Local energies for the three-state quantum Potts model on a triangle with a tail

The bonds ⟨ij⟩ are 1–2, 1–3, 2–3, 3–4. Each site has one of three colours. A bond with equal colours has energy J, and each change of one site's colour has amplitude −h. Enclose the lowest eigenvalue E₀ for
  (a) J = −3 on 1–2 and 4 elsewhere; h = 1
  (b) J = 4; h = 1

Bounds are rounded outwards (lower ones down, upper ones up). Percentages come from the rounded numbers as printed.

(a) No off-diagonal element is positive, so by Perron–Frobenius some ground state is nonnegative and has every symmetry. Up to the site permutation (1 2), and renaming the colours, the amplitudes (with their weights) are ψ₁ on AAAA (3), ψ₂ on AAAB (6), ψ₃ on AABA (6), ψ₄ on AABB (6), ψ₅ on AABC (6), ψ₆ on ABAA (12), ψ₇ on ABAB (12), ψ₈ on ABAC (12), ψ₉ on ABCA (12), ψ₁₀ on ABCC (6). The weight w counts the configurations that share an amplitude. H is symmetric for the squared norm Σ wψ², and ⟨H⟩ = Σ wψ(Hψ)/Σ wψ². On the amplitudes, H acts as
  (Hψ)₁ = 9ψ₁ − 2ψ₂ − 2ψ₃ − 4ψ₆
  (Hψ)₂ = −ψ₁ + 4ψ₂ − ψ₄ − ψ₅ − 2ψ₇ − 2ψ₈
  (Hψ)₃ = −ψ₁ − 4ψ₃ − ψ₄ − ψ₅ − 2ψ₇ − 2ψ₉
  (Hψ)₄ = −ψ₂ − ψ₃ + ψ₄ − 2ψ₅ − 2ψ₆ − 2ψ₁₀
  (Hψ)₅ = −ψ₂ − ψ₃ − 2ψ₄ − 3ψ₅ − 2ψ₈ − 2ψ₉
  (Hψ)₆ = −ψ₁ − ψ₄ + 7ψ₆ − 2ψ₇ − ψ₈ − ψ₉ − ψ₁₀
  (Hψ)₇ = −ψ₂ − ψ₃ − 2ψ₆ + 4ψ₇ − 2ψ₈ − 2ψ₉
  (Hψ)₈ = −ψ₂ − ψ₅ − ψ₆ − 2ψ₇ + 3ψ₈ − ψ₉ − ψ₁₀
  (Hψ)₉ = −ψ₃ − ψ₅ − ψ₆ − 2ψ₇ − ψ₈ − ψ₉ − ψ₁₀
  (Hψ)₁₀ = −2ψ₄ − 2ψ₆ − 2ψ₈ − 2ψ₉ + 4ψ₁₀
The row sums are 1, −3, −11, −7, −11, 0, −4, −4, −8, −4, so E₀ ≥ −11 (Gershgorin).

For any positive ψ, the lowest level is a weighted average of the entry-by-entry ratios Hψ/ψ, as the overlap of ψ with that nonnegative ground state shows. So the least ratio is a lower bound (Barta), while ⟨H⟩ is an upper bound. ψ = (1, 1, 3, 2, 3, 1, 1, 1, 2, 1) gives Hψ = (−3, −6, −24, −12, −23, −2, −8, −7, −13, −8), with ratios of about −3, −6, −8, −6, −7.67, −2, −8, −7, −6.5, −8. The least gives E₀ ≥ −8, and ⟨H⟩ = (−9 − 36 − 432 − 144 − 414 − 24 − 96 − 84 − 312 − 48)/(3 + 6 + 54 + 24 + 54 + 12 + 12 + 12 + 48 + 6) = −533/77 ≤ −6.9220.

ψ = (4, 5, 17, 9, 16, 3, 5, 5, 9, 5) gives Hψ = (−20, −29, −125, −61, −116, −21, −36, −33, −65, −32), with ratios of about −5, −5.8, −7.35, −6.78, −7.25, −7, −7.2, −6.6, −7.22, −6.4. The least gives E₀ ≥ −125/17 ≥ −7.3530, and ⟨H⟩ = (−240 − 870 − 12750 − 3294 − 11136 − 756 − 2160 − 1980 − 7020 − 960)/(48 + 150 + 1734 + 486 + 1536 + 108 + 300 + 300 + 972 + 150) = −6861/964 ≤ −7.1172.

Hence −7.3530 ≤ E₀ ≤ −7.1172, a gap of 5.7% of the trial energy's depth below the best unsymmetrized configuration (at −3). Numerically (uncertified) E₀ ≈ −7.1348, so the lower bound has 93% of the slack.

(b) Now
  (Hψ)₁ = 16ψ₁ − 2ψ₂ − 2ψ₃ − 4ψ₆
  (Hψ)₂ = −ψ₁ + 11ψ₂ − ψ₄ − ψ₅ − 2ψ₇ − 2ψ₈
  (Hψ)₃ = −ψ₁ + 3ψ₃ − ψ₄ − ψ₅ − 2ψ₇ − 2ψ₉
  (Hψ)₄ = −ψ₂ − ψ₃ + 8ψ₄ − 2ψ₅ − 2ψ₆ − 2ψ₁₀
  (Hψ)₅ = −ψ₂ − ψ₃ − 2ψ₄ + 4ψ₅ − 2ψ₈ − 2ψ₉
  (Hψ)₆ = −ψ₁ − ψ₄ + 7ψ₆ − 2ψ₇ − ψ₈ − ψ₉ − ψ₁₀
  (Hψ)₇ = −ψ₂ − ψ₃ − 2ψ₆ + 4ψ₇ − 2ψ₈ − 2ψ₉
  (Hψ)₈ = −ψ₂ − ψ₅ − ψ₆ − 2ψ₇ + 3ψ₈ − ψ₉ − ψ₁₀
  (Hψ)₉ = −ψ₃ − ψ₅ − ψ₆ − 2ψ₇ − ψ₈ − ψ₉ − ψ₁₀
  (Hψ)₁₀ = −2ψ₄ − 2ψ₆ − 2ψ₈ − 2ψ₉ + 4ψ₁₀
The row sums are 8, 4, −4, 0, −4, 0, −4, −4, −8, −4, so E₀ ≥ −8.

ψ = (1, 2, 3, 2, 3, 2, 3, 3, 5, 3) gives Hψ = (−2, 4, −13, −5, −13, −6, −13, −12, −25, −12), with ratios of about −2, 2, −4.33, −2.5, −4.33, −3, −4.33, −4, −5, −4. The least gives E₀ ≥ −5, and ⟨H⟩ = (−6 + 48 − 234 − 60 − 234 − 144 − 468 − 432 − 1500 − 216)/(3 + 24 + 54 + 24 + 54 + 48 + 108 + 108 + 300 + 54) = −1082/259 ≤ −4.1776.

ψ = (3, 4, 11, 6, 10, 6, 10, 10, 19, 10) gives Hψ = (−6, −15, −44, −19, −45, −26, −45, −39, −86, −42), with ratios of about −2, −3.75, −4, −3.17, −4.5, −4.33, −4.5, −3.9, −4.53, −4.2. The least gives E₀ ≥ −86/19 ≥ −4.5264, and ⟨H⟩ = (−54 − 360 − 2904 − 684 − 2700 − 1872 − 5400 − 4680 − 19608 − 2520)/(27 + 96 + 726 + 216 + 600 + 432 + 1200 + 1200 + 4332 + 600) = −1942/449 ≤ −4.3251.

Hence −4.5264 ≤ E₀ ≤ −4.3251, a gap of 4.7% of the trial energy's depth below the best unsymmetrized configuration (at 0). Numerically E₀ ≈ −4.3376, so the lower bound has 94% of the slack.